A strict-correlation bound on the ground state of three electrons hopping on 5 sites of a body-centred cubic lattice

A finite lattice model has three spin-polarized electrons, at most one per site. With coordinates in units of 1/√3, the sites are A (1,2,0), B (0,1,1), C (2,1,1), D (2,3,1), E (1,0,2). The softened Coulomb pair energy 120/√(r² + 2) is rounded to w = 69, 66, 56, 50 at squared distances r² = 1, 4/3, 8/3, 11/3. A trap 14r² around C gives the rounded site energies v = A 14, B 19, C 0, D 19, E 14. With n_i counting the particles on site i, the Hamiltonian is Ĥ = T + Σ v_i n_i + W, where W is the total repulsion and T hops with amplitude −t = −15 along the bonds AB, AC, AD, BE, CE. E₀ is its lowest eigenvalue.

Bounds are rounded outwards (lower ones down, upper ones up). Gaps come from the printed numbers.

The pair energies are
   B  C  D  E
A 69 69 69 56
B    66 56 69
C       66 69
D          50

Upper bounds. Without hopping, the best configuration (list of occupied sites) is CDE, with repulsion 66 + 69 + 50 = 185 and site energy 33, so E₀ ≤ 218. A trial vector from diagonalizing 10 states gives E₀ ≤ 186.298, with ⟨n⟩ = A 0.41, B 0.50, C 0.87, D 0.62, E 0.60. Gaps are relative to the 31.702 that hopping gains.

Lower bounds. For any potential u, Ĥ = (T + Σ (v_i + u_i) n_i) + (W − Σ u_i n_i). The first part describes free fermions, and is at least the sum of its lowest filled levels, which are rounded down here. The second is classical, and is at least its minimum over the 10 configurations.
1. Take u = 0. The filled levels sum to −21.311 + 4.937 + 10.363 = −6.011. The classical minimum is 175, at ADE (tied with BDE). So E₀ ≥ 168.989 (gap 55%).
2. Take u = −v, which leaves bare hopping. The filled levels sum to −32.037 − 9.933 + 0.000 = −41.970. The classical minimum is 185 + 33 = 218, at CDE. So E₀ ≥ 176.030 (gap 32%).
3. Take the mean field of the trial occupations, Σ_{j≠i} w_ij ⟨n_j⟩, rounded and shifted: u = (27, 18, 0, 0, 4). The filled levels sum to −14.726 + 12.090 + 18.284 = 15.648. The classical minimum is 175 − 31 = 144, at ADE. So E₀ ≥ 159.648 (gap 84%).
4. Maximize over u, which is Kohn–Sham theory with the strictly correlated functional, and round: u = (11, 11, 19, 0, 6). The filled levels sum to −9.105 + 10.609 + 24.189 = 25.693. The classical minimum is 194 − 36 = 158, at ACE (tied with ADE, BCD and BDE). So E₀ ≥ 183.693 (gap 8.2%).

Before u is rounded, mixtures of the free ground states and of the classical minima share one density, A 0.43, B 0.57, C 0.84, D 0.59, E 0.57 (uncertified). The determinant of the filled levels is itself a trial state, with energy at most 186.7. The gap of 2.605 has two sources: the trial vector lies 0.296 above step 4's sum of levels and 2.309 above its classical minimum. Eight of the vector's likeliest configurations are
configuration | repulsion W | Σu | W − Σu above its minimum | probability
CDE | 66 + 69 + 50 = 185 | 25 | 2 | 0.272
BCD | 66 + 56 + 66 = 188 | 30 | 0 | 0.247
ACE | 69 + 56 + 69 = 194 | 36 | 0 | 0.193
ABC | 69 + 69 + 66 = 204 | 41 | 5 | 0.112
ABE | 69 + 56 + 69 = 194 | 28 | 8 | 0.039
BDE | 56 + 69 + 50 = 175 | 17 | 0 | 0.038
BCE | 66 + 69 + 69 = 204 | 36 | 10 | 0.035
ABD | 69 + 69 + 56 = 194 | 22 | 14 | 0.028

Changing the hopping, with u optimized anew and each gap relative to that hopping's gain:
t | E₀ ≥, with u = 0 | E₀ ≥, best u | E₀ ≤ | gap
1 | 202.4 | 217.4185 | 217.4314 | 2.3%
5 | 194.8 | 209.86 | 210.52 | 8.8%
15 | 168.9 | 183.693 | 186.298 | 8.2%
50 | 72.2 | 87.40 | 89.97 | 2.0%
100 | −67.4 | −52.13 | −49.62 | 0.94%